Proving the ground-state spin of a seven-site cluster with 13 bonds as a hopping varies

The seven sites have one orbital each, and the 13 bonds are 1–2–3–4, 1–3, 1–4, 1–5, 1–6, 1–7, 2–4, 2–5, 2–7, 3–5 and 3–6. The Hamiltonian is H = −t Σ hᵢⱼ + U Σ nᵢ↑nᵢ↓, where hᵢⱼ = Σσ (c†ᵢσ cⱼσ + h.c.) hops along a bond. Here t = −1 and U = 4, so energies are in units of |t|.

Let H(λ) be this Hamiltonian with the hopping on 1–4 and 1–5 multiplied by λ. E(S) is the finite model's lowest energy with nine electrons and total spin S. Which spin is lowest at each point of 0.6 ≤ λ ≤ 1.6?

Lower bounds are rounded down, intervals where the spin is proved are rounded inwards, and those that contain a crossing outwards. Percentages come from the printed intervals.

Values on a grid prove nothing in between, but each E is a minimum of functions linear in λ, and so is concave. It therefore lies above the chord through any two lower bounds, between their points, and below the straight line ⟨H(λ)⟩ of any one trial state, whose slope is that state's hopping energy on the scaled bonds per unit λ. The lower bounds below come from verified Cholesky factorizations (the numbers of multiplets are 490 for S = 1/2 and 224 for S = 3/2; 0.3 s in all), and the lines from the lowest state at each point, rounded upwards.

λ | E(1/2) ≥ | line above E(1/2) | E(3/2) ≥ | line above E(3/2) | other spins ≥
0.6 | 0.8632 | 1.4844 − 1.0351λ | 0.7310 | 1.1361 − 0.675λ | 4.5228
1 | 0.4019 | 1.6578 − 1.2557λ | 0.3945 | 1.3918 − 0.9971λ | 4.2089
1.05 | 0.3386 | 1.6806 − 1.278λ | 0.3438 | 1.4286 − 1.033λ | 4.1622
1.6 | −0.4251 | 1.9608 − 1.4911λ | −0.3224 | 1.8763 − 1.3741λ | 3.5853

The lines above E(1/2) from λ = 1.05 and 1.6 meet at λ ≈ 1.31488, at a height of 0.0002. The nearest rival chord, under E(3/2), is at 0.0230 there and clears both ends too, so S = 1/2 on that whole interval. Between λ = 1 and 1.05, the chord under E(1/2) minus the line 1.3918 − 0.9971λ above E(3/2) goes from 0.0072 to −0.006245, which gives S = 3/2 from 1 up to 1.026. Between λ = 1.05 and 1, the chord under E(3/2) minus the line 1.6806 − 1.278λ above E(1/2) goes from 0.0051 to −0.0081, which gives S = 1/2 from 1.05 down to 1.031. The points were chosen one at a time, each near the middle of a long stretch that was still open. Using every interval's chords and the lines from its two ends, they decide this much:

point added | proved | share of the range left open
0.6 and 1.6 | S = 3/2 on (0.6, 0.81); S = 1/2 on (1.37, 1.6) | 56%
1 | S = 3/2 on (0.6, 1.01); S = 1/2 on (1.13, 1.6) | 12%
1.05 | S = 3/2 on (0.6, 1.027); S = 1/2 on (1.031, 1.6) | 0.40%

The quartet and the doublet cross somewhere in 1.027 ≤ λ ≤ 1.031. At λ = 1.05 their lines' slopes are −1.033 and −1.278, so raising λ favours the doublet.